Moment hierarchy for a compass-type model on the frustrated bilayer triangular lattice, K = (−1, −1, −1)

Spins 1/2 with Pauli matrices σ = (X, Y, Z) sit on the infinite frustrated bilayer triangular lattice. Its 2D cell has two sites (A1, A2), and A1(1,0) is A1 shifted by (1,0) cells. Each cell's 13 bonds form three symmetry classes:
class 1, K₁ = −1: x-bonds A1–A1(1,0), A1–A1(0,1), A1–A1(1,−1), A2–A2(1,0), A2–A2(0,1), A2–A2(1,−1) (in a layer, making separate nets)
class 2, K₂ = −1: y-bond A1–A2 (rungs, making dimers)
class 3, K₃ = −1: x-bonds A1–A2(1,0), A1–A2(−1,0), A1–A2(0,1), A1–A2(0,−1), A1–A2(1,−1), A1–A2(−1,1) (diagonals between the layers, making a connected net)
H = Σ K σᵞᵢσᵞⱼ counts each bond once. Here γ is the bond's own axis. Bound the ground-state energy per site, e.

Bounds and proved ranges are rounded outwards (lower ends down, upper ends up), and a tiny safety margin can shift even round values. Gaps and percentages come from the printed numbers.

Let k₁, k₂, k₃ be the means of ⟨σᵞσᵞ⟩ over each class. Then e = −3k₁ − 0.5 k₂ − 3k₃. A site's half of its bonds splits by axis into anticommuting sums, with norms (6, 0.5) at A1. Their squares add, so e ≥ −√(6² + 0.5²) ≥ −6.0208.

Any state bounds e from above. These repeat a unit along the given cell vectors, perhaps with commuting or disjoint gates on top, so that interval arithmetic can evaluate them on the infinite lattice.
optimized unit | repeated by | e ≤
two unentangled spins | (1,0) (0,1) | −6 + 10⁻⁶
two spins with 13 commuting gates exp(−iθSᶻSᶻ), one a bond, in local axes | (1,0) (0,1) | −6.0104
one 16-site cluster | (3,−2) (1,2) | −6.0104
one 16-site cluster joined by four 4-site gates | (2,0) (2,−4) | −6.0104

The matrix ⟨P†Q⟩ over any list of operators is positive semidefinite in every state. A ground state averaged over symmetries keeps its energy, so entries can be equated under translations and 24 point operations, and many vanish or coincide by spin symmetries and time reversal. Optimizing over the remaining entries, or moments, is a semidefinite program, whose dual certificate is verified in interval arithmetic. The list is centred on A1, with 1 included, and reach is the sum of an operator's sites' distances from the centre, in bonds. For example, with A1, A1(1,0), A2, A2(1,0) as sites 0 to 3, the matrix's real part includes
P \ Q | X₀ | X₁ | X₃ | iZ₀Y₂
X₀ | 1 | k₁ | k₃ | k₂
X₁ | k₁ | 1 | ⟨X₁X₃⟩ | 0
X₃ | k₃ | ⟨X₁X₃⟩ | 1 | 0
iZ₀Y₂ | k₂ | 0 | 0 | 1

rung | operators added (how many) | moments | e ≥ | relative gap to −6.0104 | uncertified k₁, k₂, k₃ | seconds
1 | X, Y, Z to reach 1 (42); H's own bond strings to reach 1 (13) | 9 | −6.0157 | 0.088% | 1.00, 0.06, 1.00 | <0.1
2 | X, Y, Z to reach 4 (366); H's own bond strings to reach 3 (127) | 179 | −6.0157 | 0.088% | 1.00, 0.06, 1.00 | 0.4
3 | other Pauli strings on bonds to reach 5 (2456) | 286 | −6.0108 | 0.0067% | 1.00, 0.04, 1.00 | 0.8
4 | products of spins two steps apart to reach 2 (540) | 526 | −6.0106 | 0.0033% | 1.00, 0.04, 1.00 | 1
5 | three-spin products to reach 2 (2106) | 950 | −6.0105 | 0.0017% | 1.00, 0.04, 1.00 | 4
6 | H's own bond strings to reach 4 (187) | 1122 | −6.0105 | 0.0017% | 1.00, 0.04, 1.00 | 5
Three-spin products live on connected triples.

Starting from rung 5's −6.0105, each group of operators is either dropped or extended by one shell, and the extensions' gains were used to choose rung 6:
operators | e ≥ if dropped | next reach (how many) | moments | e ≥ if extended
X, Y, Z | −6.0105 | 5 (546) | 1308 | −6.0105
H's own bond strings | −6.0105 | 4 (187) | 1122 | −6.0105
other Pauli strings on bonds | −6.0105 | 6 (3176) | 1067 | −6.0105
products of spins two steps apart | −6.0105 | 3 (1620) | 1257 | −6.0105
three-spin products | −6.0106 | not run | – | –

Rung 5 raises the −6.0208 found by hand to −6.0105, with a separate certificate that isn't printed. So −6.0105 ≤ e ≤ −6.0104. Diagonalizing 16 sites with periods (3,−2) (1,2) gives an uncertified −6.0104. Minimizing and maximizing a mean under rung 5 and e ≤ −6.0104 bounds it too.
symmetry-averaged mean | rung 6, uncertified | best trial state | proved range
k₁ | 0.998 | 0.998 | ≥ 0.998
k₂ | 0.042 | 0.042 | 0.039 to 0.044
k₃ | 0.998 | 0.998 | ≥ 0.998

At other values of K₂, rung 5 and a state with commuting gates, its repeating unit and angles chosen afresh for each row, give these bounds, beside the rung's uncertified means:
K₂ | e ≥ | e ≤ | relative gap | k₁ | k₂ | k₃
−1.75 | −6.0320 | −6.0319 | 0.0017% | 0.99 | 0.07 | 0.99
−1.5 | −6.0235 | −6.0234 | 0.0017% | 1.00 | 0.06 | 1.00
−1.25 | −6.0163 | −6.0162 | 0.0017% | 1.00 | 0.05 | 1.00
−0.75 | −6.0059 | −6.0058 | 0.0017% | 1.00 | 0.03 | 1.00
−0.5 | −6.0027 | −6.0026 | 0.0017% | 1.00 | 0.02 | 1.00
0 | −6.0001 | −5.9999 | 0.0033% | 1.00 | 0.00 | 1.00